The critical coupling of a confined well in three dimensions

A particle in three dimensions is kept in r < 1, with ∂ψ/∂n = −ψ at r = 1. It has H = p² − λv, with ħ = 1 and v = (1 − r²)². Enclose the coupling λ₁ above which it has a negative level.

Bounds are rounded outwards (lower ones down, upper ones up), and β is rounded up. Gaps and percentages come from the rounded numbers as printed.

The lowest state f is radial. Here ∇²f = f″ + 2f′/r, with weight r². The wall sets f′(1) = −f(1). Let G invert f ↦ −∇²f; here Grⁿ = (n + 3 − rⁿ⁺²)/((n + 2)(n + 3)). Then 1/λ₁ is the top eigenvalue of the positive Birman–Schwinger operator K = Gv. The trace of K is (Gv)(0) = 1/2 − 1/2 + 1/6 = 1/6, so λ₁ ≥ 6.

For f > 0 and g = Kf, −∇²g = vf, so Barta's inequality and the Rayleigh quotient of g give inf f/g ≤ λ₁ ≤ ∫vfg/∫vg². Integrals use ∫rⁿ = 1/(n + 3) with the weight.

With f = 1, vf = 1 − 2r² + r⁴ and g = (1/210)h, where h = 35 − 35r² + 21r⁴ − 5r⁶.
  (35 − 35r² + 21r⁴ − 5r⁶)(f/g − 6) = 210r² − 126r⁴ + 30r⁶ = 30r²(r² − 21/10)² + 777r²/10 ≥ 0
  ∫vfh = 35/3 − 21 + 18 − 82/9 + 31/11 − 5/13 = 2560/1287
  ∫vh² = 1225/3 − 980 + 1260 − 3220/3 + 7126/11 − 3612/13 + 412/5 − 260/17 + 25/19 = 12331008/230945
So λ₁ ≥ 6 and λ₁ ≤ 210·(2560/1287)/(12331008/230945) < 7.824.

By the trace, K's other eigenvalues are at most 1/6 − 36126/282625 ≤ 0.039 = β. This f has ∫vf² = 1/3 − 2/5 + 1/7 = 8/105, and Temple's inequality for K gives λ₁ ≥ (∫vfg − β∫vf²)/(∫vg² − β∫vfg) = (256/27027 − 0.039·(8/105))/(342528/282907625 − 0.039·(256/27027)) > 7.726.

So 7.726 ≤ λ₁ ≤ 7.824, a gap of 1.3% of λ₁ itself. Numerically (uncertified) λ₁ ≈ 7.7954. On the same scale the lower bounds 6.000, 6.000 and 7.726 miss it by 23%, 23% and 0.89%, and the upper by 0.37%.